Weighted clusters for the spin-1 bilinear-biquadratic model on a modulated body-centred cubic lattice, J = (−0.8, −0.4, −1), b = 4

Spins 1 sit on an infinite body-centred cubic lattice with a periodic pattern of couplings. Its 3D cell has four sites (A1 to A4), and A4(0,0,−1) is A4 shifted by (0,0,−1) cells. Each cell's 16 bonds form three symmetry classes:
class 1, J₁ = −0.8: A1–A2, A1–A3, A2–A4, A3–A4(0,0,−1) (making chains)
class 2, J₂ = −0.4: A1–A2(1,0,0), A1–A2(0,−1,0), A1–A3(−1,0,0), A1–A3(0,−1,0), A2–A4(−1,0,0), A2–A4(0,−1,0), A3–A4(1,0,−1), A3–A4(0,−1,−1) (making separate nets)
class 3, J₃ = −1: A1–A2(1,−1,0), A1–A3(−1,−1,0), A2–A4(−1,−1,0), A3–A4(1,−1,−1) (making chains)
H = Σ J [Sᵢ·Sⱼ + b (Sᵢ·Sⱼ)²] counts each bond once, with b = 4 and ħ = 1. Bound the ground-state energy per site, e.

Bounds are rounded outwards (lower ones down, upper ones up), and a tiny safety margin can shift even round values. Unless stated otherwise, gaps and percentages come from the printed numbers.

Let c₁, c₂, c₃ be the means of ⟨S·S⟩ over each class and q₁, q₂, q₃ those of ⟨(S·S)²⟩ over each class. Then e = −0.8 c₁ − 0.8 c₂ − c₃ − 3.2 q₁ − 3.2 q₂ − 4q₃. One bond has S·S = −2, −1, 1 at total spin 0, 1, 2, with levels −11.2, −2.4, −4 in class 1; −5.6, −1.2, −2 in class 2; −14, −3, −5 in class 3. Term by term, e ≥ −11.2 − 2 × 5.6 − 14 = −36.4000.

Any state bounds e from above. These repeat a unit along the given cell vectors, perhaps with commuting or disjoint gates on top, so that interval arithmetic can evaluate them on the infinite lattice.
optimized unit | repeated by | e ≤
four unentangled spins | (1,0,0) (0,1,0) (0,0,1) | −20.8 + 10⁻⁶
two 10-site clusters | (1,2,1) (1,1,−1) (1,−1,0) | −21.3423
two 10-site clusters joined by six 3-site and one 2-site gate | (1,2,1) (1,1,−1) (1,−1,0) | −21.5834

For Anderson's cluster bound, spread one cell's total couplings, −3.2 for c₁, −3.2 for c₂, −4 for c₃, −12.8 for q₁, −12.8 for q₂ and −16 for q₃, over the matching terms in a cluster, to make an operator W. Averaged over its symmetry copies, ⟨W⟩ = 4e in the ground state, so e ≥ λ/4 for its lowest eigenvalue λ. The weights can be tuned, and other terms added with weights that cancel over equivalent places, since neither changes that average. These are five of 38 clusters tried with tuned weights, each the best trade-off of bound and simplicity in its size range, except IV, picked as a weaker contrast:
I, a square with one of its 22 neighbours: A1, A2, A1(−1,0,0), A3(−1,−1,0), A2(0,−1,0)
II, A1 with four of its eight neighbours and one further site: A1, A2(0,−1,0), A3(0,−1,0), A1(0,−1,0), A2(1,−1,0), A3(−1,−1,0)
III, A1 with six of its eight neighbours and one further site: A1, A2(0,−1,0), A3(0,−1,0), A1(0,−1,0), A2(1,−1,0), A3(−1,−1,0), A2, A3
IV, a square with four of its 20 neighbours: A1, A2(1,0,0), A4(0,−1,0), A2(1,−1,0), A1(1,0,0), A4(1,−1,0), A2, A2(0,−1,0)
V, A1 with its eight neighbours and one further site: A1, A2(0,−1,0), A3(0,−1,0), A1(0,−1,0), A2(1,−1,0), A3(−1,−1,0), A2, A3, A2(1,0,0), A3(−1,0,0)

The table has certified lower bounds on e, with the number of free weights in brackets. The gap is from a row's best bound to the best trial state's energy, relative to 7.7167, that state's depth below the infinite-temperature energy −208/15.
cluster | sites | bonds by class | equal weights | tuned weights | added pair terms | added four-site terms | gap | seconds
I | 5 | 1+3+2 | −26.4748 | −25.4737 (6) | −25.4303 (8) | none free | 50% | 0.2
II | 6 | 2+4+2 | −25.1930 | −25.1886 (2) | −24.7449 (4) | none free | 41% | 0.2
III | 8 | 4+4+2 | −23.9410 | −23.3280 (4) | −23.2037 (8) | none free | 21% | 0.9
IV | 8 | 4+6+2 | −24.8974 | −24.7628 (6) | −24.7087 (12) | −24.7087 (15) | 41% | 0.9
V | 10 | 4+6+2 | −23.6527 | −22.9973 (6) | −22.8433 (22) | not run | 16% | 29
On V, tuned weights close 32% of the gap from −23.6527 and added pair terms 7.4%.

Number the sites of V from 1 to 10. Each row's terms share its weight evenly.
for | terms | equal weight | mean in a ground state of that W | tuned weight
c₁ | 1–7, 1–8 | −1.6 | −0.147 | −4.4
c₁ | 2–4, 3–4 | −1.6 | −0.830 | 1.2
c₂ | 1–2, 1–3 | −16/15 | −0.094 | 0.1
c₂ | 1–9, 1–10 | −16/15 | −0.055 | −0.5
c₂ | 4–5, 4–6 | −16/15 | −0.293 | −2.8
c₃ | 1–5, 1–6 | −4 | −0.755 | −4
q₁ | 1–7, 1–8 | −6.4 | 2.058 | −14
q₁ | 2–4, 3–4 | −6.4 | 2.753 | 1.2
q₂ | 1–2, 1–3 | −64/15 | 1.937 | −4.8
q₂ | 1–9, 1–10 | −64/15 | 1.961 | −5.5
q₂ | 4–5, 4–6 | −64/15 | 2.109 | −2.5
q₃ | 1–5, 1–6 | −16 | 2.703 | −16
Equal weights let q₁ be 2.058 on 1–7 but 2.753 on the equivalent 2–4. Tuning gives these two terms the weights −7.0 and 0.60, and both means become 2.322 in a mixture of the tuned W's lowest states. For total Sᶻ = 0, 1, 2, 3, 4, W's lowest levels are −91.9921, −91.9739, −91.8164, −91.4371, −91.2313, and no other sector goes below the least of them. With these rounded weights, interval Cholesky factorization proves W ≥ −91.9921, so e ≥ −22.9981. The table's −22.9973 comes from a separate certificate, with the weights tuned to seven decimals.

That optimum still tells apart operators that the lattice makes equivalent. Added terms equalize the sets (a) and (b) in turn, each the best of up to four tried, using four of the 16 further free weights.
set | added terms | mean just before its turn | weight
(a) | (S·S)² on 1–4 | 1.849 | −9.3
(a) | (S·S)² on 2–5, 3–6 | 2.172 | 4.7
(a) | (S·S)² on 7–9, 8–10 | 2.180 | 4.6
(b) | S·S on 1–4 | −0.057 | −7.4
(b) | S·S on 2–5, 3–6 | −0.008 | 3.7
(b) | S·S on 7–9, 8–10 | 0.004 | 3.7
The twelve earlier weights are now −4.3, 1.1, −4.3, −2.3, 3.4, −4, −13.9, 1.1, −9.5, −7.9, 4.6, −16. With this rounding, W ≥ −91.4260, so e ≥ −22.8565, a gain of 0.1416. With unrounded weights, the two steps bring 58% and 42% of the gain. The table's −22.8433 comes from a separate certificate, with all 22 free weights tuned to seven decimals.

The best lower bound is the table's entry for V with added pair terms, whose certificate isn't printed. So −22.8433 ≤ e ≤ −21.5834, which is 0.7834 to 2.0433 below the unentangled state's −20.8.
uncertified mean | optimum of cluster V | best trial state | difference × coefficient in e
c₁ | −0.3131 | −0.1739 | −0.1114
c₂ | −0.1295 | −0.0039 | −0.1005
c₃ | −0.4201 | −0.3726 | −0.0475
q₁ | 2.2945 | 2.0958 | 0.6358
q₂ | 2.0765 | 1.9131 | 0.5229
q₃ | 2.4076 | 2.3174 | 0.3608
The last column adds up to 1.2601, which differs from cluster V's gap of 1.2599 owing to rounding.

Retuning cluster III, without added terms, at other values of b gives these bounds, beside some of its uncertified means:
b | e ≥ | q₁ | q₂ | q₃
1 | −5.2001 | 1.79 | 1.79 | 1.79
2 | −11.2104 | 2.33 | 2.28 | 2.35
3 | −17.2632 | 2.32 | 2.28 | 2.38
5 | −29.3981 | 2.30 | 2.28 | 2.41
6 | −35.4710 | 2.30 | 2.27 | 2.42
8 | −47.6211 | 2.29 | 2.27 | 2.43
Used as a trial state at another b, the original ground state has energy e + (−0.8 q₁ − 0.8 q₂ − q₃)(b − 4), which can't be below that row's bound. Since e ≤ −21.5834, b = 8 gives 0.8 q₁ + 0.8 q₂ + q₃ ≤ (−47.6211 + 21.5834)/(−4) ≤ 6.510 and b = 1 gives 0.8 q₁ + 0.8 q₂ + q₃ ≥ (−5.2001 + 21.5834)/3 ≥ 5.461.